Beyond T2 with three-electron density matrices: bromoethylene (H₂CCHBr) with C2–Br at 3.2 Å, (8e, 7o)

The model geometry is planar Cs, with these bond lengths in Å: C1–C2 1.33; C2–Br 1.88; C1–H1 1.09; C1–H2 1.09; C2–H3 1.09. Angles: Br–C2–C1 123°, H1–C1–C2 122°, H2–C1–C2 120°, H3–C2–C1 124°. Dihedral: H1–C1–C2–Br 0°. From there C2–Br is set to 3.2 Å, the pieces moving rigidly. H is the Coulomb Hamiltonian of 8 electrons in the 7 natural orbitals of a ¹A′ CASSCF/cc-pVDZ solution, with 21 inner orbitals (17 a′, 4 a″) kept full. This finite model is defined by its integrals in double precision, and its lower bounds say nothing about the continuum.

Orbitals (Cs labels; main atomic weights):
1 (a″): Br 4pπ
2 (a′): σ(C1–H1); H1 1s 43%, C1 2p 41%
3 (a″): π(C1–C2); C2 2p 50%, C1 2p 50%
4 (a′): σ(C2–Br); Br 4p 57%, C2 2p 34%
5 (a′): σ*(C2–Br); Br 4p 43%, C2 2p 42%
6 (a″): π*(C1–C2); C1 2p 50%, C2 2p 50%
7 (a′): σ*(C1–H1); H1 1s 54%, C1 2p 26%

The determinant Φ with occupations |2222000⟩ lies at −2649.6724 hartree. E is H's lowest singlet eigenvalue, in millihartree (mEh) from there, and −E will be called the correlation energy. How much of the gap that the two-electron conditions leave do the four three-electron conditions close, and which of them matter?

Energy bounds are rounded outwards (lower ones down, upper ones up). The gaps and percentages that follow come from the printed numbers, except the last sentence's shares, which are rounded to add up to 100%.

⟨H⟩ is linear in the one- and two-electron density matrices (the moments), so its minimum under conditions that every state obeys is a lower bound, here certified in interval arithmetic. The minimizing moments are called the optimum. With annihilators a, occupations n = a†a and their total N, ⟨B†B⟩ ≥ 0 for any linear combination B of monomials aa (D), a†a† (Q) or a†a (G). For aaa (T1) or a†aa (T2), the three-electron terms cancel in ⟨B†B + BB†⟩ ≥ 0. The moments are spin-invariant, and obey the sum rules ⟨X(N − 8)⟩ = ⟨XS_z⟩ = 0 for X = 1 or a†a.

Full CI (254 ¹A′ functions) gives a state Ψ with the leading weights |2222000⟩ 0.720, |2220200⟩ 0.216, |2202020⟩ 0.031, |2211110⟩ 0.012, |2200220⟩ 0.010, |2022002⟩ 0.0058. Ψ proves E ≤ −144.2639 and is numerically exact, so a lower bound's gap to that is its own slack. With two-electron moments alone:
conditions | E ≥ | gap | gap over −E | seconds
DQG | −151.36 | 7.0961 | 4.9% | 0.1
DQG+T1 | −145.627 | 1.3631 | 0.94% | 0.3
DQG+T1+T2 | −144.512 | 0.2481 | 0.17% | 1.8

T1 and T2 each ask only that a sum of two squares be positive. With three-electron moments as further unknowns, each square can be held positive alone: ⟨B†B⟩ ≥ 0 for B of type aaa (D3) and a†a†a† (Q3), which add up to T1, and a†aa (E3) and a†a†a (F3), which add up to T2. The sum rules, now also with X = a†a†aa, tie the 56 electron triples to the 28 pairs. The unknowns grow from 353 to 3,871, and the new conditions are matrices of these sizes, by spatial symmetry.
operators | a′ | a″
D3, Q3, spin 1/2 | 56 | 56
D3, Q3, spin 3/2 | 16 | 19
E3, F3, spin 1/2 | 172 | 171
E3, F3, spin 3/2 | 72 | 75

Each line below adds some of them to DQG+T1+T2. An eigenvalue is the least value of a condition's mean square over B with coefficients of norm 1, and the last column has those below −10⁻⁵ of the conditions left out, at the optimum found. That optimum is uncertified. Its three-electron moments do not enter ⟨H⟩ and need not be unique, so one violated inequality can sometimes be mended at no cost, even where the whole condition cannot.
added | E ≥ | gap over −E | share of the DQG+T1+T2 gap closed | seconds | eigenvalues
D3 and Q3 | −144.509 | 0.17% | 1.2% | 39 | E3 −0.0038, F3 −0.0038
E3 | −144.3019 | 0.026% | 85% | 42 | Q3 −0.00048, F3 −0.00054
F3 | −144.2877 | 0.016% | 90% | 43 | D3 −0.00051, Q3 −0.00001, E3 −0.00054
E3 and F3 | −144.2697 | 0.0040% | 98% | 50 | –
all four | −144.2695 | 0.0039% | 98% | 50 | –

With D3 and Q3, the optimum violates E3, for example on orbitals 2 [σ(C1–H1)], 3 [π(C1–C2)], 4 [σ(C2–Br)], 5 [σ*(C2–Br)], 6 [π*(C1–C2)] and 7 [σ*(C1–H1)]. Take B₁ = a†₇↓a₄↑a₂↓, B₂ = a†₆↓a₅↑a₃↓, B₃ = a†₃↑a₆↑a₅↑ and B₄ = a†₂↑a₇↑a₄↑.
rounded mean of | Ψ | optimum
B₁†B₁ = n₂↓n₄↑(1−n₇↓) = n₂↓n₄↑ − n₂↓n₄↑n₇↓ | 0.7571 | 0.7576
B₂†B₂ = n₃↓n₅↑(1−n₆↓) | 0.2190 | 0.2192
B₃†B₃ = (1−n₃↑)n₅↑n₆↑ | 0.0108 | 0.0098
B₄†B₄ = (1−n₂↑)n₄↑n₇↑ | 0.0067 | 0.0069
B₁†B₂ = a†₂↓a†₄↑a₇↓a†₆↓a₅↑a₃↓ = −a†₂↓a†₄↑a†₆↓a₇↓a₅↑a₃↓ | −0.0001 | −0.0012
B₁†B₃ = a†₂↓a†₄↑a₇↓a†₃↑a₆↑a₅↑ = a†₂↓a†₃↑a†₄↑a₇↓a₆↑a₅↑ | −0.0005 | −0.0001
B₁†B₄ = −n₄↑a†₂↑a†₂↓a₇↓a₇↑ | 0.0679 | 0.0679
B₂†B₃ = −n₅↑a†₃↑a†₃↓a₆↓a₆↑ | 0.0472 | 0.0455
B₂†B₄ = a†₃↓a†₅↑a₆↓a†₂↑a₇↑a₄↑ = a†₂↑a†₃↓a†₅↑a₇↑a₆↓a₄↑ | 0.0003 | 0.0000
B₃†B₄ = a†₅↑a†₆↑a₃↑a†₂↑a₇↑a₄↑ = −a†₂↑a†₅↑a†₆↑a₇↑a₄↑a₃↑ | 0.0000 | 0.0014
For B = B₁ − 2B₂ + 11B₃ − 9B₄, the last column gives ⟨B†B⟩ = 0.7576 + 4×0.2192 + 121×0.0098 + 81×0.0069 + 4×0.0012 − 22×0.0001 − 18×0.0679 − 44×0.0455 + 36×0.0000 − 198×0.0014 = −0.1197, against 0.1838 in Ψ. T2 lets this pass, because the optimum's ⟨BB†⟩ is about 100, which makes up for it. Imposing this 4×4 block alone gains next to nothing.

With E3, the optimum violates F3, for example on orbitals 1 [Br 4pπ], 2 [σ(C1–H1)] and 3 [π(C1–C2)]. Take B₁ = a†₁↑a†₃↑a₂↑ and B₂ = a†₁↑a†₂↓a₃↓.
rounded mean of | Ψ | optimum
B₁†B₁ = (1−n₁↑)n₂↑(1−n₃↑) = n₂↑ − n₁↑n₂↑ − n₂↑n₃↑ + n₁↑n₂↑n₃↑ | 0.00000 | −0.00002
B₂†B₂ = (1−n₁↑)(1−n₂↓)n₃↓ | 0.00000 | −0.00002
B₁†B₂ = (1−n₁↑)a†₂↑a†₂↓a₃↓a₃↑ | 0.00000 | 0.00010
The last column's −0.00002 for B₁ is already impossible, and the cross term makes it worse. For B = B₁ − B₂, ⟨B†B⟩ = −0.00002 − 0.00002 − 2×0.00010 = −0.00024, against 0.00000 in Ψ. T2 lets this pass, because the optimum's ⟨BB†⟩ is about 0.052, which makes up for it. Imposing this 2×2 block alone gives E ≥ −144.3009, closing 2.6% of the gap of that rung.

With F3, the optimum violates E3, for example on orbitals 3 [π(C1–C2)], 4 [σ(C2–Br)], 5 [σ*(C2–Br)], 6 [π*(C1–C2)] and 7 [σ*(C1–H1)]. Take B₁ = a†₇↓a₄↓a₄↑, B₂ = a†₇↓a₅↓a₅↑, B₃ = a†₆↓a₇↑a₃↓ and B₄ = a†₃↑a₇↑a₆↑.
rounded mean of | Ψ | optimum
B₁†B₁ = n₄↑n₄↓(1−n₇↓) = n₄↑n₄↓ − n₄↑n₄↓n₇↓ | 0.75187 | 0.75188
B₂†B₂ = n₅↑n₅↓(1−n₇↓) | 0.22720 | 0.22718
B₃†B₃ = n₃↓(1−n₆↓)n₇↑ | 0.00788 | 0.00787
B₄†B₄ = (1−n₃↑)n₆↑n₇↑ | 0.00047 | 0.00047
B₁†B₂ = (1−n₇↓)a†₄↑a†₄↓a₅↓a₅↑ | −0.41251 | −0.41249
B₁†B₃ = a†₄↑a†₄↓a₇↓a†₆↓a₇↑a₃↓ = −a†₄↑a†₄↓a†₆↓a₇↓a₇↑a₃↓ | 0.00008 | 0.00008
B₁†B₄ = a†₄↑a†₄↓a₇↓a†₃↑a₇↑a₆↑ = −a†₃↑a†₄↑a†₄↓a₇↓a₇↑a₆↑ | −0.00003 | −0.00009
B₂†B₃ = a†₅↑a†₅↓a₇↓a†₆↓a₇↑a₃↓ = −a†₅↑a†₅↓a†₆↓a₇↓a₇↑a₃↓ | 0.00009 | −0.00002
B₂†B₄ = a†₅↑a†₅↓a₇↓a†₃↑a₇↑a₆↑ = −a†₃↑a†₅↑a†₅↓a₇↓a₇↑a₆↑ | −0.00001 | 0.00056
B₃†B₄ = n₇↑a†₃↑a†₃↓a₆↓a₆↑ | −0.00173 | −0.00170
For B = 5B₁ + 9B₂ − 4B₃ − 18B₄, the last column gives ⟨B†B⟩ = 25×0.75188 + 81×0.22718 + 16×0.00787 + 324×0.00047 − 90×0.41249 − 40×0.00008 + 180×0.00009 + 72×0.00002 − 324×0.00056 − 144×0.00170 = −0.05912, against 0.10225 in Ψ. T2 lets this pass, because the optimum's ⟨BB†⟩ is about 277, which makes up for it. Imposing this 4×4 block alone gains next to nothing.

The optima can be compared with Ψ. In this selection, n with no arrow counts both spins, and S is an orbital's spin.
rounded mean of | Ψ | all four | DQG+T1+T2 | DQG
n₁ | 2.000 | 2.000 | 2.000 | 1.996
n₂ | 1.981 | 1.981 | 1.980 | 1.978
n₃ | 1.903 | 1.903 | 1.902 | 1.888
n₄ | 1.530 | 1.530 | 1.531 | 1.535
n₅ | 0.471 | 0.471 | 0.470 | 0.474
n₆ | 0.097 | 0.097 | 0.098 | 0.107
n₇ | 0.019 | 0.019 | 0.019 | 0.022
a†₅↑a†₅↓a₄↓a₄↑ | −0.416 | −0.416 | −0.415 | −0.417
a†₆↑a†₆↓a₃↓a₃↑ | −0.197 | −0.197 | −0.197 | −0.207
a†₇↑a†₇↓a₂↓a₂↑ | −0.089 | −0.089 | −0.089 | −0.095
S₅·S₆ | −0.008 | −0.008 | −0.009 | −0.005
S₃·S₄ | −0.008 | −0.008 | −0.009 | −0.004

So −144.2695 ≤ E ≤ −144.2639. The three-electron conditions divide the gap by about 0.2481/0.0056 = 44, for 28 times the run time. What is left is the sum of the certificate's squares in Ψ. In the one found, before rounding, F3 holds 54%, E3 holds 41%, Q3 holds 4% and the others 1%.